Eight particles with a Gaussian well: the lowest level of each permutation symmetry

Eight particles of equal mass move in the three-dimensional continuum at zero total momentum, with H = Σpᵢ²/2m + Σv(rᵢⱼ) over 28 pairs and v(r) = −4 exp(−r²). Units are ħ = m = 1. Functions of their positions are sorted by Young diagrams, from the symmetric [8] to the antisymmetric [1,1,1,1,1,1,1,1]. Bound the bottom E of the spectrum for each diagram with at most four rows. Which orderings follow?

Bounds and ranges are rounded outwards (lower ends down, upper ends up). Gaps come from the printed numbers.

Pairs. At zero total momentum H is the sum over pairs of ap² + v with a = 2/8 (Hall–Post), so an even pair is above that operator's lowest even level, and an odd pair above its lowest odd one (0 if there is none). These are at least −1.498 and −0.262. On average, even pairs outnumber odd ones by the diagram's content, Σ(column − row).
Stars. H is also half the sum, over each choice of a central particle, of the others moving independently around it in ap² + v with a = 1/7 (Lévy-Leblond). They must fill its levels as if each column of the diagram were one kind of fermion. Let Fₙ be the sum of the lowest n states; labels such as 1p count the levels within a partial wave. A column of length n then contributes [(8 − n)Fₙ + nFₙ₋₁]/2. The lowest states are at or above −2.013 (1s) and −0.907 (1p ×3).
diagram | content | even, odd pairs | pairs: E ≥
[8] | 28 | 28, 0 | −41.95
[7,1] | 20 | 24, 4 | −37.00
[6,2] | 14 | 21, 7 | −33.30
[6,1,1] | 12 | 20, 8 | −32.06
[5,3] | 10 | 19, 9 | −30.82
[5,2,1] | 7 | 17.5, 10.5 | −28.97
[5,1,1,1] | 4 | 16, 12 | −27.12
[4,4] | 8 | 18, 10 | −29.59
[4,3,1] | 4 | 16, 12 | −27.12
[4,2,2] | 2 | 15, 13 | −25.88
[4,2,1,1] | 0 | 14, 14 | −24.64
[3,3,2] | 0 | 14, 14 | −24.64
[3,3,1,1] | −2 | 13, 15 | −23.41
[3,2,2,1] | −4 | 12, 16 | −22.17
[2,2,2,2] | −8 | 10, 18 | −19.70
Stars beat pairs for none of these; for [2,2,2,2] they give 4 F₄ + 4 F₃ ≥ −34.25.

Upper bounds come from one determinant for each column, a product that has exactly that symmetry because the columns fill nested sets of oscillator orbitals, the lowest being exp(−r²/2s), filled in the order x, y, z, xx, xy, xz, yy, …. With Q quanta, their internal kinetic energy is (Q + 10.5)/2s, and their potential energy is a sum of Talmi integrals Iₖ, the means of v in the densities r²ᵏ exp(−r²/2s). As v is concave in r², any tangent α + λr² lies above it, and that solvable problem bounds E from the same side (envelope theory). The gap to the best lower bound is relative to the size of the lower bound.
diagram | Q | ⟨V⟩ | s | E ≤ | envelope: E ≤ | gap
[8] | 0 | 28I₀ | 0.185 | −41.46 | −36.49 | 1.2%
[7,1] | 1 | 24I₀ + 4I₁ | 0.195 | −36.11 | −30.28 | 2.4%
[6,2] | 2 | (83/4)I₀ + (13/2)I₁ + (3/4)I₂ | 0.205 | −31.00 | −24.26 | 6.9%
[6,1,1] | 2 | 20I₀ + 8I₁ | 0.204 | −30.84 | −24.26 | 3.8%
[5,3] | 3 | (73/4)I₀ + (15/2)I₁ + (9/4)I₂ | 0.216 | −26.13 | −18.45 | 15%
[5,2,1] | 3 | 17I₀ + 10I₁ + I₂ | 0.215 | −25.87 | −18.45 | 11%
[5,1,1,1] | 3 | 16I₀ + 12I₁ | 0.214 | −25.66 | −18.45 | 5.4%
[4,4] | 4 | (33/2)I₀ + 7I₁ + (9/2)I₂ | 0.23 | −21.54 | −12.85 | 27%
[4,3,1] | 4 | (59/4)I₀ + (21/2)I₁ + (11/4)I₂ | 0.228 | −21.15 | −12.85 | 22%
[4,2,2] | 4 | 14I₀ + 12I₁ + 2I₂ | 0.226 | −20.98 | −12.85 | 19%
[4,2,1,1] | 4 | (53/4)I₀ + (27/2)I₁ + (5/4)I₂ | 0.225 | −20.82 | −12.85 | 16%
[3,3,2] | 5 | 12I₀ + 12I₁ + 4I₂ | 0.241 | −16.43 | −7.49 | 33%
[3,3,1,1] | 5 | (45/4)I₀ + (27/2)I₁ + (13/4)I₂ | 0.24 | −16.26 | −7.49 | 31%
[3,2,2,1] | 5 | (21/2)I₀ + 15I₁ + (5/2)I₂ | 0.239 | −16.08 | −7.49 | 27%
[2,2,2,2] | 6 | (31/4)I₀ + (33/2)I₁ + (15/4)I₂ | 0.253 | −11.45 | −2.37 | 42%

What follows. The bounds order 69 of the 105 pairs of diagrams, through chains of these steps: [8] is below [7,1]; [7,1] is below [6,2] and [6,1,1]; [6,2] and [6,1,1] are below [5,3], [5,2,1], [5,1,1,1], [4,4] and [4,3,1]; [5,3] is below [4,2,2], [4,2,1,1], [3,3,2], [3,3,1,1] and [3,2,2,1]; [5,2,1] and [5,1,1,1] are below [4,2,1,1], [3,3,2], [3,3,1,1] and [3,2,2,1]; [4,4], [4,3,1], [4,2,2] and [4,2,1,1] are below [2,2,2,2]. Among them are [6,1,1] < [5,3], [6,1,1] < [4,4] and [5,1,1,1] < [3,3,2], where neither diagram comes from the other by moving boxes downwards. The step from [8] to [7,1] costs between 4.4 and 5.9.